A particle in a polyiamond of seven triangles

·· ▼A ▲B ·· ··
▼C ▲D ▼E ▲F ▼G

These equilateral triangles of side 1 are joined along their common edges. Bound the lowest eigenvalue λ₁ of the continuum −∇² with hard walls. How much must be known about the higher levels?

Bounds are rounded outwards (lower ones down, upper ones up), and the tabulated levels μ are rounded down and Ritz values up. Gaps come from the printed bounds.

The area is 7√3/4, so Faber–Krahn gives λ₁ ≥ 5.994. Along the three lattice directions, chord lengths ℓ are at most (3, 2, 2) in E; (3, 2, 1) in D and F; (2, 2, 1) in B. Each chord costs at least π²/ℓ², |∇ψ|² is 2/3 of the three squared derivatives' sum, and no triangle, listed or not, has a smaller Σ1/ℓ² than the first, so λ₁ ≥ (2π²/3)(1/9 + 1/4 + 1/4) ≥ 4.020.

Crouzeix–Raviart functions are linear on each triangle and match only at edge midpoints. Their lowest level μ obeys μu = 16u − 4s, where s sums u over the other edges of an edge's two triangles. By Collatz–Wielandt, the largest s/u for any positive u on the 6 inner edges bounds μ from below:

edge | u | s | s/u ≤
AB | 3 | 7 | 2.334
BE | 7 | 3 + 7 + 7 = 17 | 2.429
CD | 3 | 7 | 2.334
DE | 7 | 7 + 3 + 7 = 17 | 2.429
EF | 7 | 7 + 7 + 3 = 17 | 2.429
FG | 3 | 7 | 2.334

So μ ≥ 16 − 4×17/7 = 44/7, from BE, DE and EF. Liu's bound 1/λ₁ ≤ 1/μ + (0.1893h)² allows for what such functions miss on triangles of side h. With h = 1 it gives λ₁ ≥ 5.130. From above, take a continuous piecewise linear ψ with these values on the lattice with h = 1/2, where dots lie on the wall:

     ·   ·   ·
       ·   5   ·
 ·   ·   ·  12   ·   ·   ·
   ·   5  12  12   5   ·
     ·   ·   ·   ·   ·

With Σψ² = 507 and Σψψ′ = 612 over neighbouring pairs, λ₁ ≤ 32(1521 − 612)/(1521 + 612) ≤ 13.64. On finer meshes, the same two methods give:

h | edges | μ | lower | upper | gap/upper | time
1/2 | 33 | 8.699 | 8.07 | 13.64 | 41% | 10 ms
1/4 | 150 | 9.667 | 9.46 | 11.20 | 16% | 20 ms
1/8 | 636 | 10.03 | 9.97 | 10.57 | 5.7% | 30 ms
1/16 | 2616 | 10.169 | 10.15 | 10.37 | 2.1% | 0.2 s (also bounding λ₂ to λ₅)

The finest mesh also proves λ₂ ≥ ρ = 18.7. For a normalized trial state u of energy Λ < ρ and a field σ with div σ = −Λu, let η² = ∫|σ − ∇u|². Lehmann–Goerisch gives 1/λ₁ ≤ 1/Λ + ρη²/(Λ²(ρ − Λ)).

degree | triangles | η² | lower | upper Λ | gap/upper | time
2 | 28 | 0.36 | 9.76 | 10.53 | 7.3% | 10 ms
4 | 28 | 0.0834 | 10.12 | 10.312 | 1.9% | 20 ms
2 | 76, graded | 0.0805 | 10.15 | 10.336 | 1.8% | 20 ms
4 | 124, graded | 0.00042 | 10.25915 | 10.26009 | 0.0092% | 40 ms

Keep degree 4 without grading, whose lowest Ritz values are 10.32, 18.93, 20.56 and 27.32. With n states, ρ must bound level n + 1 and exceed the n-th of these.

n | source of ρ | ρ | λ₁ ≥ | gap/10.32
1 | two equal discs (Krahn–Szegő) | 11.9 | 9.72 | 5.8%
1 | h = 1/2 | 14.0 | 10.00 | 3.1%
1 | h = 1/4 | 17.2 | 10.10 | 2.1%
1 | h = 1/16 | 18.7 | 10.12 | 1.9%
2 | h = 1/16 | 20.4 | 10.14 | 1.7%
4 | h = 1/16 | 36.1 | 10.19 | 1.3%